Band bottom of a rhombohedral array of quantum dots with space group R3̄m

A particle in the infinite continuum has H = −∇²/(4π²) + V. The cell is spanned by two unit vectors 120° apart and a perpendicular one of length 3, with extra translations (2/3, 1/3, 1/3) and (1/3, 2/3, 2/3). With centres in fractional coordinates, V = −1 in balls of radius 0.27 centred at (0, 0, 7/30) and (0, 0, 23/30); and V = 0 elsewhere. Bound its least energy E₀.

Bounds are rounded outwards (lower ones down, upper ones up), and each term in a sum's upper bound is rounded up. Percentage widths come from the printed numbers.

The balls fill f = 6×(4π/3)×0.27³/(3×√3/2) ≈ 0.19041 of the cell. So ⟨V⟩ ≈ −0.19041, its variance is σ² ≈ 0.15415, and −1 ≤ E₀ ≤ −0.1904. Wave vectors are listed in the reciprocal basis, so exp(2πi G·r) is periodic for integers G = (h, j, l) with j + l − h divisible by 3, and |G|² = (4/3)[h² + hj + j² + (1/12)l²]. The ground state is periodic, and every wave but the constant has kinetic energy t = |G|² ≥ 1. Temple's bound is ⟨V⟩ − σ²/(1 − 1 − ⟨V⟩) ≥ −1.000, no better than min V. Capping all those t at 1 lowers H to 1 + V minus the projector on the constant. So E is a lower bound if 1 + V − E is positive, with harmonic mean at least 1. At E = −0.4364 that mean is 1/(0.19041/0.4364 + 0.80959/1.4364) ≈ 1.00006.

The Fourier coefficients are V(G) = V f F S, where F = 3(sin x − x cos x)/x³ at x = 2π|G| × radius, and S is the mean of exp(−2πi G·r) over the centres. Let w sum |V(G)|² over a set of equivalent G, so that by Parseval the w total σ². Off the constant, H ≥ t − 1, so by the Schur complement any E below 0 with Σ w/(t − 1 − E) ≤ ⟨V⟩ − E is a lower bound. Try E = −0.292, with F and w calculated from unrounded values:

G | count | t | x | F | S | w | w/(t − 0.708) ≤
(0, 0, 3) | 2 | 1 | 1.70 | 0.740 | −0.309 | 0.003794 | 0.01300
(1, 0, 1) | 6 | 13/9 | 2.04 | 0.641 | 0.105 | 0.000978 | 0.00133
(0, 1, 2) | 6 | 16/9 | 2.26 | 0.573 | −0.978 | 0.06845 | 0.06399
(1, 0, 4) | 6 | 28/9 | 2.99 | 0.348 | 0.914 | 0.02198 | 0.00915
(1, 1, 0) | 6 | 4 | 3.39 | 0.233 | 1 | 0.01184 | 0.00360
(0, 0, 6) | 2 | 4 | 3.39 | 0.233 | −0.809 | 0.00258 | 0.00079
(0, 1, 5) | 6 | 37/9 | 3.44 | 0.221 | 0.5 | 0.00265 | 0.00078
(1, 1, 3) | 12 | 5 | 3.79 | 0.132 | −0.309 | 0.000728 | 0.00017

The remaining 0.04115, or 27% of σ², has t ≥ 49/9 and adds at most 0.00869. The total, 0.10150, is under ⟨V⟩ − E ≥ 0.10159, so E₀ ≥ −0.292, which beats −0.4364.

In real space, cut out a ball of radius 0.351 around each dot, with a free (Neumann) wall, which can only lower the energy. These don't overlap, and H ≥ 0 between them. At E = −0.4952 the radial solution sin(qr)/r has q ≈ 4.464, no node, and u′/u ≈ −1.995 at r = 0.27. The outer solution, with decay rate 4.422 and no slope at the wall, has the lower value −1.996 there. Joined, they make a positive u with Hu ≥ Eu, so E₀ ≥ −0.4952, which is no better than −0.292.

Now keep all waves below t = Λ, and write [g] for a function's matrix in them. Schur's bound subtracts ([V²] − [V]²)/(Λ − 1 − E) from [V]. Capping the kinetic energy at Λ replaces [V] by [1/(Λ + V − E)]⁻¹ − Λ + E, since a positive g is at least [1/g]⁻¹. Either way, E is a lower bound if t plus that matrix has no eigenvalue below E.

waves | Λ | Ritz (upper) | Schur | capped | width/(⟨V⟩ − E₀) | time
1 | 1 | −0.19 | −0.50 | −0.44 | 355% | 3 ms
15 | 28/9 | −0.238 | −0.290 | −0.280 | 60% | 4 ms
53 | 52/9 | −0.2582 | −0.2691 | −0.2682 | 14% | 6 ms
139 | 12 | −0.2595 | −0.2635 | −0.2634 | 5.5% | 22 ms
405 | 208/9 | −0.2606 | −0.2620 | −0.2620 | 2.0% | 0.2 s
1009 | 385/9 | −0.26088 | −0.26140 | −0.26139 | 0.72% | 2.3 s

So −0.26139 ≤ E₀ ≤ −0.26088. The table's percentages take ⟨V⟩ − E₀ as 0.07047. From 139 waves on, the width falls about as Λ^−1.6. The Ritz state has kinetic energy 0.085, and 35% of its weight in the balls, which fill 19%.

Second-order perturbation theory has Σw/t ≈ 0.00379 + 0.00068 + 0.03850 + 0.00707 + 0.00296 + 0.00065 + 0.00064 + 0.00015, plus at most 0.00756. Its energy, in [−0.2525, −0.2448], is provably too high.

At other strengths:

V scaled by | ⟨V⟩ | capped, one wave | E₀ from 405 waves
−1 | 0.1904 | 0.1002 | [0.14493, 0.14570]
0.25 | −0.0476 | −0.0589 | [−0.05139, −0.05131]
1 | −0.1904 | −0.4364 | [−0.2620, −0.2606]
4 | −0.7616 | −3.2355 | [−2.148, −2.127]